Glauber dynamics of the Blume–Capel model on the kagome lattice

Every site of the kagome lattice (each site has 4 neighbours) has a spin +, 0 or −. A configuration's weight has a factor 3/4 per bond that is ++ or −− (its inverse if +−) and 2 per nonzero spin. At rate 1 each site is redrawn given the rest. Bound the generator's least nonzero decay rate Δ, for all large periodic systems whose sides are multiples of 6 cells.

All bounds and ranges are rounded outwards (lower limits down, upper ones up). The percentage width comes from the printed bounds.

Dobrushin's bound. A one-site difference between two coupled copies heals at rate 1. It spreads to a neighbour no faster than its influence, the total variation by which it changes that neighbour's law. So Δ ≥ 1 − Σ influence. Throughout, outside neighbours are treated as independent, even if shared or adjacent, which only adds cases. A site's law, as one neighbour (the partner) changes, with one row for each value of its odds, up to symmetry:
other neighbours | odds +:0:− without the partner | odds if the partner is +, 0, − | influence (decimals rounded up)
+0− | 2:1:2 | 9:6:16, 2:1:2, 16:6:9 | 7/31
++− | 9:6:16 | 81:72:256, 9:6:16, 2:1:2 | 462/2045
++0 | 81:72:256 | 729:864:4096, 81:72:256, 9:6:16 | 0.2039
+++ | 729:864:4096 | 6561:10368:65536, 729:864:4096, 81:72:256 | 0.1688
With the largest influences rounded up, 1 − (4·0.226) gives Δ ≥ 0.096.

Pairs. Minus the generator is a sum H of projectors hₓ = 1 − (conditional average over site x), which commute unless adjacent, so H² ≥ H + Σ{h,h′} over bonds. Also {h,h′} ≥ −c(h + h′), with c the two sites' maximal correlation given the rest. The largest distinct values:
their odds without each other | joint weights | c²
81:72:256, 9:6:16 | [[729,648,2304], [864,576,1536], [4096,2048,4096]] | 0.0396
81:72:256, 2:1:2 | [[729,486,1296], [864,432,864], [4096,1536,2304]] | 0.0413
9:6:16, 9:6:16 | [[81,72,256], [72,48,128], [256,128,256]] | 0.0460
9:6:16, 2:1:2 | [[81,54,144], [72,36,72], [256,96,144]] | 0.0483
9:6:16, 16:6:9 | [[162,81,162], [144,54,81], [512,144,162]] | 0.0455
2:1:2, 2:1:2 | [[9,6,16], [6,3,6], [16,6,9]] | 49/961
So c ≤ 7/31. Then 1 − (4·7/31) gives Δ ≥ 3/31.

The coefficient of h may depend on the other sites, which h leaves alone. An exact check shows {h,h′} + ah + a′h′ ≥ 0 with these a, listed by the site's odds without its partner, for partner +, 0, −:
729:864:4096 → 0.21, 0.162, 0.136; 4096:864:729 → 0.136, 0.162, 0.21; 81:72:256 → 0.226, 0.185, 0.175; 256:72:81 → 0.175, 0.185, 0.226; 9:6:16 → 0.234, 0.203, 0.21; 16:6:9 → 0.21, 0.203, 0.234; 2:1:2 → 0.231, 0.21, 0.231
Over its bonds, a site's a add up, for example, to 0.136 + 3·0.234 = 0.838 amid +++−; 2·0.185 + 2·0.234 = 0.838 amid ++00; 0.175 + 0.203 + 2·0.231 = 0.84 amid ++0−; 2·0.21 + 2·0.21 = 0.84 amid ++−−; 0.21 + 0.21 + 2·0.21 = 0.84 amid +00−; 0.175 + 0.203 + 2·0.231 = 0.84 amid +0−−; 0.136 + 3·0.234 = 0.838 amid +−−−. The largest possible sum is 0.84, so Δ ≥ 0.16.

Clusters. A semidefinite program shares the products in H² among the bonds and the connected sets of k sites, so that each set's Σb{h,h′} + Σah is ≥ 0 for every boundary. Then Δ ≥ 1 − Σa, summed over the sets that contain a site.
k | shapes | boundary cases | Δ ≥ (each a constant) | Δ ≥ (each a depends on the neighbours) | unknowns in the latter | seconds
2 | 1 | 28 | 0.0967 | 0.163 | 21 | 0.09
3 | 2 | 203 | 0.566 | 0.577 | 105 | 2
Without the positive products of non-neighbours, k = 3 gives 0.577.

Upper bound. Δ ≤ ⟨H²⟩/⟨H⟩ for any test function. Take Σεₓuₓ, with u = 1, 0, −1 on +, 0, − and ε having phases in multiples of π/3 whose differences have mean cosine −1/2 (averaging over the pattern's symmetric images gives every such bond that mean). With dₓ = hₓuₓ, the ratio is 1 + 2Σ_bonds Re(ε*ε′)⟨dd′⟩/Σ_sites |ε|²⟨d²⟩. Each average lies between its extremes over all boundary conditions of a surrounding patch:
patch | ⟨d²⟩ | ⟨dd′⟩ | Δ ≤
7 sites (0.02 s) | 0.655 to 0.713 | 0.13 to 0.146 | 0.636
10 sites (0.04 s) | 0.672 to 0.708 | 0.134 to 0.146 | 0.622
12 sites (0.2 s) | 0.683 to 0.702 | 0.136 to 0.145 | 0.613
Per cell, the last is 1 + (−6·0.136)/(3·0.702). So 0.577 ≤ Δ ≤ 0.613, a width of 5.9% of the upper bound.